A one-dimensional cluster A₂BC with contact forces

The real line holds two bosons A of mass 5, one particle B of mass 9 and a fixed centre C. H = Σpᵢ²/2mᵢ + Σgᵢⱼδ(xᵢ − xⱼ) over six pairs (ħ = 1), where g(AA) = −2, g(AB) = 1, g(AC) = −2 and g(BC) = −1. Is A₂BC stable, and where is the bottom E of its spectrum?

Decimal bounds are rounded outwards (lower ones down, upper ones up). Percentages come from the printed bounds.

A pair of reduced mass μ has the cusp exp(−κ|x|), with κ = −μg: κ(AA) = 2 × 5/2 = 5, κ(AB) = −1 × 45/14 = −45/14, κ(AC) = 2 × 5 = 10 and κ(BC) = 1 × 9 = 9. So A₂ is bound at −½ × 5 × 2 = −5, AC is bound at −½ × 10 × 2 = −10 and BC is bound at −½ × 9 × 1 = −9/2.

Share each particle's kinetic energy equally among its attractive pairs (two for A, one for B), which then have reduced masses μ(AA) = 5, μ(AC) = 10 and μ(BC) = 9. Dropping the AB repulsion leaves E ≥ −Σμg²/2 = −109/2 = −54.5000.

Barta: E is at least the least Hψ/ψ of any positive ψ. The product ψ of the six cusps cancels every δ, and decays in each gap at the rate a = Σκ of the pairs spanning it. With vᵢ = −∂ᵢ ln ψ/mᵢ, the six orderings up to reflection have
ordering | a | v | Hψ/ψ = −Σ½mv² | probability, rounded to sum to 1
AABC | 165/14, 95/7, 29 | −33/14, −5/14, −12/7, 0 | −5445/392 − 125/392 − 648/49 = −5377/196 | 0.0402
AACB | 165/14, 95/7, 18/7 | −33/14, −5/14, 0, 2/7 | −5445/392 − 125/392 − 18/49 = −2857/196 | 0.4531
ABAC | 165/14, 291/14, 29 | −33/14, −1, −23/14, 0 | −5445/392 − 9/2 − 2645/392 = −4927/196 | 0.0262
ABCA | 165/14, 291/14, 165/14 | −33/14, −1, 0, 33/14 | −5445/392 − 9/2 − 5445/392 = −6327/196 | 0.0645
ACAB | 165/14, 291/14, 18/7 | −33/14, 0, 51/14, 2/7 | −5445/392 − 13005/392 − 18/49 = −9297/196 | 0.2958
BAAC | 18/7, 291/14, 29 | −2/7, −51/14, −23/14, 0 | −18/49 − 13005/392 − 2645/392 = −7897/196 | 0.1202
The least value, in ACAB, proves E ≥ −9297/196 ≥ −47.4337. The probabilities go as 1/Πa, and averaging with their unrounded values gives E ≤ −29.3230.

The v need not be a gradient. Squaring ∂ᵢ + mᵢvᵢ proves E ≥ −max Σ½mv² whenever the separation speeds of two neighbours, before and after their exchange, add up to at least −2g: 4 for AA, −2 for AB, 4 for AC and 2 for BC. The centre C keeps v = 0. The optimum rounds to this, with v reversed and negated in mirror images.
ordering | v | Σ½mv²
AABC | −2.3, −0.2, −2.04, 0 | 32.0522
AACB | −3.4, −1.4, 0, 0 | 33.8
ABAC | −2.8, −1.23, −1.29, 0 | 30.5683
ABCA | −1.78, −1.06, 0, 2.78 | 32.2982
ACAB | −2.6, 0, 2.6, 0 | 33.8
BAAC | 0, −3.4, −1.4, 0 | 33.8
In ACAB, for instance, AC has 2.6 + 1.4 = 4 with CAAB, CA has 2.6 + 1.4 = 4 with AACB and AB has −2.6 + 0.72 = −1.88 with ACBA. Hence E ≥ −33.8.

For an upper bound, let the rate in a gap depend freely on the two groups that it separates: a = 14.6 for A–ABC, 0.01 for B–A₂C, 21.6 for C–A₂B, 21.6 for A₂–BC and 14.6 for AB–AC.
ordering | probability, rounded to sum to 1 | v | Σ½mv² | contacts Σga
AABC | 0.0002 | −2.92, −1.4, 0, 0 | 26.22 | −29.2 + 21.6 − 21.6 = −29.2
AACB | 0.2872 | −2.92, −1.4, 0, 1/900 | 26.22 | −29.2 − 43.2 − 0.01 = −72.41
ABAC | 0.0002 | −2.92, 0, −1.4, 0 | 26.22 | 14.6 + 14.6 − 43.2 = −14
ABCA | 0.0003 | −2.92, 0, 0, 2.92 | 42.63 | 14.6 − 14.6 − 29.2 = −29.2
ACAB | 0.4249 | −2.92, 0, 2.918, 1/900 | 42.60 | −29.2 − 29.2 + 0.01 = −58.39
BAAC | 0.2872 | −1/900, −2.918, −1.4, 0 | 26.19 | 0.01 − 29.2 − 43.2 = −72.39
The unrounded entries give E ≤ −33.2411, and sums of 3, 8 and 24 such functions, with identical particles told apart and then symmetrized, give −33.3747, −33.4601 and −33.4887 (1.0 s).

Against E ≤ −33.4887, relative gaps are 63% for shared kinetic energy, 42% for Barta and 0.93% for the unrounded v, whose bound is −33.8 (10 ms). Dropping the AB repulsion lowers that to −38.276.

The same bound on the fragments gives thresholds of at least −33.8000 for B + A₂C, at least −11.1984 for A + ABC, −10 for AB + AC, −19/2 for A₂ + BC and at least −5.0001 for C + A₂B. The upper bound is not below the value for B + A₂C, so stability is left open.